Two-sided bounds for a Dirac particle in a logarithmically softened charge

In the continuum in three dimensions (ħ = c = 1, unit mass), the radial Dirac equations are G′ + κG/r = (1 + E − V)F and F′ − κF/r = (1 − E + V)G, with V = −0.5 ln(1 + 4/r). Bound the lowest level above −1 for κ = −1 (1s1/2) and κ = −2 (2p3/2). Errors are relative to the binding energy 1 − E.

Bounds are rounded outwards (lower ones down, upper ones up). Errors come from the printed numbers.

Eliminating F shows that Q = ∫[(G′ + κG/r)²/(1 + E − V) + (1 − E + V)G²] dr vanishes on an eigenfunction. Its denominator is positive for E > −1, as V ≤ 0. Completing the square with any guess y(r) for −F/G gives Q ≥ ∫(1 + y²)(L − E)G² dr, where L = V + (1 − y² + y′ − 2κy/r)/(1 + y²). So E ≥ inf L. Since Q falls as E rises, any G with Q < 0 at a trial energy under 1 puts a level below it (Talman's minimax). Averages are taken in G². From a simple start, and with coefficients from convex optimization, each step adds the term that does best and can be rounded and proved in interval arithmetic, with near ties going to the shorter formula. A few of the others, picked by rank, are compared with it, using unrounded and uncertified optima. The tables give L at a few radii, the lower bound's error, and the time to round and prove it. Errors are measured from the middle of a validated node count's interval.

Take κ = −1 (1s1/2).
1. With y = 0.3, L = V + (0.91 + 0.6/r)/1.09 ≥ 0.552, tightest at r ≈ 1.5.
2. Adding 1/(2 + r) removes 95% of the error. That gain would be 96% as large with e^(−0.5r) and 36% with e^(−2r). With y = 0.484 − 0.785/(2 + r), y′ + 2y/r = 0.968/r − 0.785(4 + r)/(r(2 + r)²) and L ≥ 0.6078, tightest at r ≈ 1.1 and 5.0.
3. Adding r/√(0.25 + r²) removes 88% of the error. That gain would be 93% as large with 1/(0.2 + r) and 30% with r/(10 + r). With y = 0.42 − 0.7738/(2 + r) + 0.0595r/√(0.25 + r²), y′ + 2y/r = 0.84/r − 0.7738(4 + r)/(r(2 + r)²) + 0.119(3 + 8r²)/(1 + 4r²)^(3/2) and L ≥ 0.61032, tightest at r ≈ 1.2 and 3.5.
4. Adding e^(−2r) removes 36% of the error. That gain would be 77% as large with r/(0.2 + r) and 28% with r e^(−0.1r). With y = 0.437 − 0.774/(2 + r) + 0.04203r/√(0.25 + r²) − 0.0127e^(−2r), y′ + 2y/r = 0.874/r − 0.774(4 + r)/(r(2 + r)²) + 0.08406(3 + 8r²)/(1 + 4r²)^(3/2) + 0.0254(r − 1)e^(−2r)/r and L ≥ 0.61045, tightest at r ≈ 0.32, 1.1 and 2.9.
A node count gives 0.610676 < E < 0.610677.
step | L(0.4) | L(1.1) | L(2.2) | L(3.6) | L(6) | error | time
1 | 1.012 | 0.568 | 0.567 | 0.614 | 0.671 | 15% | 10 ms
2 | 0.6517 | 0.6078 | 0.6088 | 0.6082 | 0.6080 | 0.74% | 0.1 s
3 | 0.61473 | 0.61039 | 0.61048 | 0.61032 | 0.61109 | 0.092% | 0.2 s
4 | 0.61087 | 0.61046 | 0.61050 | 0.61051 | 0.61149 | 0.058% | 0.4 s
G = r e^(−0.61r) has ⟨V⟩ ≈ −0.559740 and ⟨0.61²/(1.6131 − V)⟩ ≈ 0.172819, whose sum is below −0.3869, so E ≤ 0.6131 (0.62%). G = r e^(−0.677√(r² + 0.64)) has ⟨V⟩ ≈ −0.5652959 and ⟨(0.677r/√(0.64 + r²))²/(1.61087 − V)⟩ ≈ 0.1761587, whose sum is below −0.38913, so E ≤ 0.61087 (0.050%). The Schrödinger equation gives about 0.61878, rest mass included, which these bounds exclude even without the node count.

Take κ = −2 (2p3/2).
1. With y = 0.25, L = V + (0.9375 + 1/r)/1.0625 ≥ 0.77, tightest at r ≈ 3.6.
2. Adding r/√(25 + r²) removes 91% of the error. That gain would be 97% as large with r e^(−0.1r). With y = 0.143 + 0.1624r/√(25 + r²), y′ + 4y/r = 0.572/r + 0.1624(125 + 4r²)/(25 + r²)^(3/2) and L ≥ 0.7852, tightest at r ≈ 2.6 and 6.4.
3. Adding r e^(−2r) removes 77% of the error. That gain would be 92% as large with r/(1 + r). With y = 0.14 + 0.1631r/√(25 + r²) − 0.168r e^(−2r), y′ + 4y/r = 0.56/r + 0.1631(125 + 4r²)/(25 + r²)^(3/2) + 0.168(2r − 5)e^(−2r) and L ≥ 0.7863, tightest at r ≈ 2.8 and 5.7.
A node count gives 0.7866310 < E < 0.7866311.
step | L(1) | L(2.7) | L(4.5) | L(6.8) | L(10) | error | time
1 | 1.019 | 0.777 | 0.774 | 0.789 | 0.808 | 7.8% | 10 ms
2 | 0.8443 | 0.7853 | 0.7858 | 0.7853 | 0.7875 | 0.67% | 0.1 s
3 | 0.78802 | 0.78631 | 0.78642 | 0.78649 | 0.78907 | 0.16% | 0.2 s
G = r² e^(−0.52r) has ⟨V⟩ ≈ −0.3402751 and ⟨0.52²/(1.78721 − V)⟩ ≈ 0.1274847, whose sum is below −0.21279, so E ≤ 0.78721 (0.27%). G = r^2.26 e^(−0.584r) has ⟨V⟩ ≈ −0.34063821 and ⟨(0.26/r − 0.584)²/(1.786657 − V)⟩ ≈ 0.12729473, whose sum is below −0.213343, so E ≤ 0.786657 (0.012%).

Without the node counts, the best bounds above put E(−2) − E(−1) between 0.17543 and 0.17621.